8 to 27 fermions held together by a power-law potential

N identical fermions move in the three-dimensional continuum at zero total momentum, with H = Σpᵢ²/2m + Σv(rᵢⱼ) over all pairs and v(r) = r⁴. Units are ħ = m = 1. They have three spin states. Bound the bottom E of the spectrum when these hold 3 + 3 + 2, 7 + 4 + 4 or 17 + 8 + 2 particles.

Bounds are rounded outwards (lower ones down, upper ones up), with each boson energy in the summary rounded up. Gaps come from the printed numbers.

Pairs. At zero total momentum H is the sum over pairs of ap² + v with a = 2/N (Hall–Post), so an even pair is above that operator's lowest even level, and an odd pair above its lowest odd one. Even pairs outnumber odd ones by at most Σ(column − row) over the Young diagram whose columns are the spin populations.
Stars. H is also half the sum, over each choice of a central particle, of the others moving independently around it in ap² + v with a = 1/(N − 1) (Lévy-Leblond). They must fill its levels by Pauli's rule. Let Fₙ be the sum of the lowest n states; labels such as 1p count the levels within a partial wave. A spin state with n particles then contributes [(N − n)Fₙ + nFₙ₋₁]/2.
Upper bounds come from determinants of oscillator orbitals, the lowest being exp(−r²/2s), filled in the order x, y, z, xx, xy, xz, yy, …. With Q quanta, their internal kinetic energy is (Q + (3/2)(N − 1))/2s, and their potential energy is a sum of Talmi integrals Iₖ, the means of v in the densities r²ᵏ exp(−r²/2s). As v is convex in r², any tangent α + λr² lies below it, and that solvable problem bounds E from the same side (envelope theory).

N = 3 + 3 + 2. At a = 1/4 the even and odd levels are at least 1.507 and 2.820. The diagram gives 0, so at least 14 of the 28 pairs are odd, and E ≥ 14 × 1.507 + 14 × 2.820 ≥ 60.57. At a = 1/7 the lowest states are at or above 1.038 (1s) and 1.942 (1p ×3), so E ≥ 5 F₃ + 6 F₂ + F₁ = 5 × 4.922 + 6 × 2.980 + 1 × 1.038 ≥ 43.52. The determinant has Q = 5 and ⟨H⟩ = 7.75/s + 12I₀ + 12I₁ + 4I₂. At s = 0.166, I₀, I₁, … ≈ 0.4133, 0.9645, 1.736, so ⟨H⟩ ≈ 46.69 + 23.48 and E ≤ 70.17. The tangent at r = 0.921 has α ≈ −0.71951 and λ ≈ 1.6965, so E ≥ 28α + 15.5√(16λ) ≥ 60.60.

N = 7 + 4 + 4. At a = 2/15 the even and odd levels are at least 0.991 and 1.855. The diagram gives −21, so at least 63 of the 105 pairs are odd, and E ≥ 42 × 0.991 + 63 × 1.855 ≥ 158.4. At a = 1/14 the lowest states are at or above 0.654 (1s), 1.223 (1p ×3) and 1.866 (1d ×5), so E ≥ 4 F₇ + 3.5 F₆ + 11 F₄ + 4 F₃ = 4 × 9.921 + 3.5 × 8.055 + 11 × 4.323 + 4 × 3.100 ≥ 127.8. The determinant has Q = 15 and ⟨H⟩ = 18/s + (241/8)I₀ + (105/2)I₁ + (57/8)I₂ + (61/4)I₃. At s = 0.128, I₀, I₁, … ≈ 0.2458, 0.5734, 1.032, 1.622, so ⟨H⟩ ≈ 140.63 + 69.60 and E ≤ 210.3. The tangent at r = 0.872 has α ≈ −0.5782 and λ ≈ 1.521, so E ≥ 105α + 36√(30λ) ≥ 182.4.

N = 17 + 8 + 2. At a = 2/27 the even and odd levels are at least 0.670 and 1.253. The diagram gives −153, so at least 252 of the 351 pairs are odd, and E ≥ 99 × 0.670 + 252 × 1.253 ≥ 382.0. At a = 1/26 the lowest states are at or above 0.432 (1s), 0.809 (1p ×3), 1.235 (1d ×5), 1.326 (2s) and 1.700 (1f ×7), so E ≥ 5 F₁₇ + 8.5 F₁₆ + 9.5 F₈ + 4 F₇ + 12.5 F₂ + F₁ = 5 × 22.260 + 8.5 × 20.560 + 9.5 × 7.799 + 4 × 6.564 + 12.5 × 1.241 + 1 × 0.432 ≥ 402.3. The determinant has Q = 48 and ⟨H⟩ = 43.5/s + (1747/32)I₀ + (12413/64)I₁ − (1615/16)I₂ + (7553/32)I₃ − (3553/32)I₄ + (5017/64)I₅. At s = 0.0967, I₀, I₁, … ≈ 0.140263, 0.327281, 0.589106, 0.925738, 1.33718, 1.82342, so ⟨H⟩ ≈ 449.84 + 224.65 and E ≤ 674.5. The tangent at r = 0.863 has α ≈ −0.55468 and λ ≈ 1.4895, so E ≥ 351α + 87√(54λ) ≥ 585.5.

Summary. The first bound puts every pair in the even level. The gap is between the best lower bound and the upper one, relative to the trial state's kinetic energy.
N | no Pauli rule | parity | stars | envelope | upper bound | gap
3 + 3 + 2 | 42.19 | 60.57 | 43.52 | 60.60 | 70.17 | 20% (envelope)
7 + 4 + 4 | 104.0 | 158.4 | 127.8 | 182.4 | 210.3 | 20% (envelope)
17 + 8 + 2 | 235.1 | 382.0 | 402.3 | 585.5 | 674.5 | 20% (envelope)
Subtracting the energy of a Gaussian state of as many bosons proves that antisymmetry costs at least 60.60 − 42.76 = 17.84 for N = 8, 182.4 − 105.5 = 76.9 for N = 15 and 585.5 − 238.2 = 347.3 for N = 27.